The one-dimensional exponential model of [B–He]³⁺

Four electrons on a continuous line repel by w(r) = exp(−r/2), in atomic units. Fixed nuclei of charges 5 and 2 at x = −0.75 and 0.75 attract each with v(x) = −5 exp(−|x + 0.75|/2) − 2 exp(−|x − 0.75|/2). E is the lowest singlet. Nuclear repulsion is not included.

Bounds, including those on v, orbital energies and Onsager's cost, are rounded outwards (lower ones down, upper ones up). Gaps and the percentage recovered come from the printed numbers.

Cutting the line at ±7 with Neumann conditions can only lower E, and v ≥ −0.262 outside. With one, two, three or four electrons out there, their repulsion dropped and the rest bounded as below, the energy is at least −11.025 − 0.262 = −11.287, −8.685 − 2 × 0.262 = −9.209, −4.705 − 3 × 0.262 = −5.491 or −4 × 0.262 = −1.048. So a lower bound for |x| < 7 holds on the whole line, up to −11.287.

At the nuclei, v(−0.75) = −5 − 2 exp(−0.75) = −5.945 and v(0.75) = −5 exp(−0.75) − 2 = −4.362. Inside the cuts, orbitals 1 to 6 have energies of at least −4.705, −3.395, −2.382, −1.632, −1.072, −0.664. Dropping w gives E ≥ −2 × 4.705 − 2 × 3.395 = −16.200.

Onsager: w is positive definite, so the four electrons with countercharges 2 and 1.3 at −0.75 and 0.75 have energy ≥ 0, self-terms included. In place of their repulsion, v becomes −3 exp(−|x + 0.75|/2) − 0.7 exp(−|x − 0.75|/2), at a cost of ½(4 + 2² + 1.3²)w(0) + 2.6w(1.5) ≤ 6.074. The new levels inside the cuts give E ≥ −2 × 2.432 − 2 × 1.468 − 6.074 = −13.874, recovering 69% of w's effect (about 3.39).

A preliminary trial state gives E ≤ −12.81. Bazley's inequality w ≥ P[P(w + c)⁻¹P]⁻¹P − c holds for any projection P and shift c > 0. If P keeps the orbital products with energy under the cutoff −12.81 + 6c, all others stay at or above −12.81, and a finite matrix gives the bound. Projected singly, the pairs in the orbitals (1,1,2,2), even or odd under exchange, would trade means for harmonic means:
pair | number | ⟨w⟩ | 1/⟨1/(w + 0.2)⟩ − 0.2
(1,1) even | 1 | 0.735 | 0.699
(1,2) odd | 3 | 0.592 − 0.091 ≈ 0.501 | 0.469
(1,2) even | 1 | 0.592 + 0.091 ≈ 0.683 | 0.634
(2,2) even | 1 | 0.585 | 0.502
First order is about −16.200 + 0.735 + 3 × 0.501 + 0.683 + 0.585 ≈ −12.694. The cutoff −11.61 keeps 29 singlets and gives −12.834. The best trial state's main configurations in the first eight orbitals have these uncertified weights.
orbitals | energy | in that matrix's lowest state | in the best trial state
(1,1,2,2) | −2 × 4.705 − 2 × 3.395 = −16.200 | 0.9317 | 0.9280
(1,1,2,4) | −2 × 4.705 − 3.395 − 1.632 = −14.437 | 0.0450 | 0.0476
(1,2,2,3) | −4.705 − 2 × 3.395 − 2.382 = −13.877 | 0.0163 | 0.0167
(1,1,3,3) | −2 × 4.705 − 2 × 2.382 = −14.174 | 0.0045 | 0.0048
(1,1,2,3) | −2 × 4.705 − 3.395 − 2.382 = −15.187 | 0.0018 | 0.0018
(1,1,2,6) | −2 × 4.705 − 3.395 − 0.664 = −13.469 | 0.0003 | 0.0003
all others | – | 0.0004 | 0.0008

Rayleigh–Ritz with walls at ±7 gives upper bounds, and gaps are relative to w's effect, 3.39.
c | cutoff | Neumann states | lower | upper | gap | time
0.2 | −11.61 | 29 | −12.834 | −12.811 | 0.68% | 0.10 s
0.5 | −9.81 | 92 | −12.8208 | −12.8123 | 0.25% | 0.15 s
1 | −6.81 | 395 | −12.8158 | −12.8129 | 0.086% | 0.33 s
1.5 | −3.81 | 1183 | −12.8145 | −12.8131 | 0.041% | 1.2 s
So −12.8145 ≤ E ≤ −12.8131. The trial state has ⟨Σw⟩ ≈ 3.25 and largest natural occupations 1.999, 1.989, 0.011, 0.001, with 2.34 and 1.66 electrons nearest to x = −0.75 and 0.75.

Moving the two nuclei gives:
distance | nuclear repulsion | that plus E
0.5 | 10w(0.5) = 7.7880 | [−5.9051, −5.9017]
1 | 10w(1) = 6.0653 | [−7.2567, −7.2535]
1.5 | 10w(1.5) = 4.72367 | [−8.0909, −8.0894]
2 | 10w(2) = 3.6788 | [−8.5672, −8.5646]
3 | 10w(3) = 2.2313 | [−8.9188, −8.9149]
The total falls at each step outwards.